A bound from hypervirial identities for a quadratic-plus-quartic potential on the line

(a) A particle on the line has H = −d²/dx² + V with V = x⁴ − x²/4 (ħ²/2m = 1). E₀ is its lowest energy. Bound E₀ from below using only the relations between the moments of an eigenstate.
(b) As in (a), with V = 4x⁴ − x²/4.

Bounds are rounded outwards (lower ones down, upper ones up). Gaps and percentages come from the rounded numbers as printed.

(a) The ground state has no node, so work among even states. By symmetry all formulas are written for x > 0.

In an eigenstate the commutator of H with xⁿ⁺¹ d/dx averages to zero. Eliminating ψ′² by the equation of motion leaves E⟨xⁿ⟩ = ⟨xⁿV + xⁿ⁺¹V′/(2n + 2)⟩ − (n(n − 1)/4)⟨xⁿ⁻²⟩. A combination of these reads E⟨w⟩ = ⟨wU⟩, and if its weight w(x) is positive then E ≥ inf U.

Here
  n = 0: E = ⟨3x⁴ − x²/2⟩
  n = 2: E⟨x²⟩ = ⟨5x⁶/3 − x⁴/3 − 1/2⟩
  n = 4: E⟨x⁴⟩ = ⟨7x⁸/5 − 3x⁶/10 − 3x²⟩
The weight w = x⁴ − 3x² + 7/3 = (x² − 3/2)² + 1/12 gives wU = 7x⁸/5 − 53x⁶/10 + 8x⁴ − 25x²/6 + 3/2, and
  (3x⁴ − 9x² + 7)(U − 21/40) = 21x⁸/5 − 159x⁶/10 + 897x⁴/40 − 311x²/40 + 33/40 = (21/5)(x⁴ − 53x²/28 + 3/8)² + (841/240)(x² − 15/58)² + 607x⁴/840 ≥ 0
so E₀ ≥ 21/40 = 0.525.

Upper bound. The mean energy of any trial state is at least E₀. The state ψ = e^(−ax²/2) has ⟨xⁿ⁺²⟩/⟨xⁿ⟩ = (n + 1)/(2a), and kinetic energy a/2. So ⟨H⟩ = a/2 + 3/(4a²) − 1/(8a), which has a minimum near a = 1.38, and a = 3/2 gives E₀ ≤ 3/4 + 1/3 − 1/12 = 1.

A more flexible state does better. Take ψ = (1 + x²/2)φ with φ = e^(−x²), so that ψ′/φ = −x³ − x. Averaging over the normalized φ², ⟨xⁿ⁺²⟩/⟨xⁿ⟩ = (n + 1)/4, so ⟨x²⟩ = 1/4, ⟨x⁴⟩ = 3/16, ⟨x⁶⟩ = 15/64 and ⟨x⁸⟩ = 105/256. Then
  norm = ⟨x⁴/4 + x² + 1⟩ = 3/64 + 1/4 + 1 = 83/64
  kinetic = ⟨x⁶ + 2x⁴ + x²⟩ = 15/64 + 3/8 + 1/4 = 55/64
  potential = ⟨x⁸/4 + 15x⁶/16 + 3x⁴/4 − x²/4⟩ = 105/1024 + 225/1024 + 9/64 − 1/16 = 205/512
and E₀ ≤ (55/64 + 205/512)/(83/64) = 645/664 < 0.9714.

So 0.5250 ≤ E₀ ≤ 0.9714, a gap of 45% of the zero-point energy (0.983). Numerically (uncertified) E₀ ≈ 0.96761. On the same scale the lower bound misses it by 45%, and the upper bounds 1.0000 and 0.9714 by 3.3% and 0.39%.

(b) Here
  n = 0: E = ⟨12x⁴ − x²/2⟩
  n = 2: E⟨x²⟩ = ⟨20x⁶/3 − x⁴/3 − 1/2⟩
  n = 4: E⟨x⁴⟩ = ⟨28x⁸/5 − 3x⁶/10 − 3x²⟩
The weight w = x⁴ − 19x²/12 + 2/3 = (x² − 19/24)² + 23/576 gives wU = 28x⁸/5 − 977x⁶/90 + 307x⁴/36 − 10x²/3 + 19/24, and
  (12x⁴ − 19x² + 8)(U − 29/30) = 336x⁸/5 − 1954x⁶/15 + 1361x⁴/15 − 649x²/30 + 53/30 = (x² − 1/5)²[(336/5)(x² − 4/5)² + 62x²/15 + 869/750] + 631x⁴/250 + 211x²/1250 ≥ 0
so E₀ ≥ 29/30 > 0.9666.

Upper bound. The state ψ = e^(−ax²/2) has ⟨xⁿ⁺²⟩/⟨xⁿ⟩ = (n + 1)/(2a), and kinetic energy a/2. So ⟨H⟩ = a/2 + 3/a² − 1/(8a), which has a minimum near a = 2.25, and a = 5/2 gives E₀ ≤ 5/4 + 12/25 − 1/20 = 42/25 = 1.68.

A more flexible state does better. Take ψ = (1 + x²)φ with φ = e^(−7x²/4), so that ψ′/φ = −7x³/2 − 3x/2. Averaging over the normalized φ², ⟨xⁿ⁺²⟩/⟨xⁿ⟩ = (n + 1)/7, so ⟨x²⟩ = 1/7, ⟨x⁴⟩ = 3/49, ⟨x⁶⟩ = 15/343 and ⟨x⁸⟩ = 15/343. Then
  norm = ⟨x⁴ + 2x² + 1⟩ = 3/49 + 2/7 + 1 = 66/49
  kinetic = ⟨49x⁶/4 + 21x⁴/2 + 9x²/4⟩ = 15/28 + 9/14 + 9/28 = 3/2
  potential = ⟨4x⁸ + 31x⁶/4 + 7x⁴/2 − x²/4⟩ = 60/343 + 465/1372 + 3/14 − 1/28 = 475/686
and E₀ ≤ (3/2 + 475/686)/(66/49) = 376/231 < 1.6278.

So 0.9666 ≤ E₀ ≤ 1.6278, a gap of 41% of the zero-point energy (1.63). Numerically (uncertified) E₀ ≈ 1.62566. On the same scale the lower bound misses it by 40%, and the upper bounds 1.6800 and 1.6278 by 3.3% and 0.13%.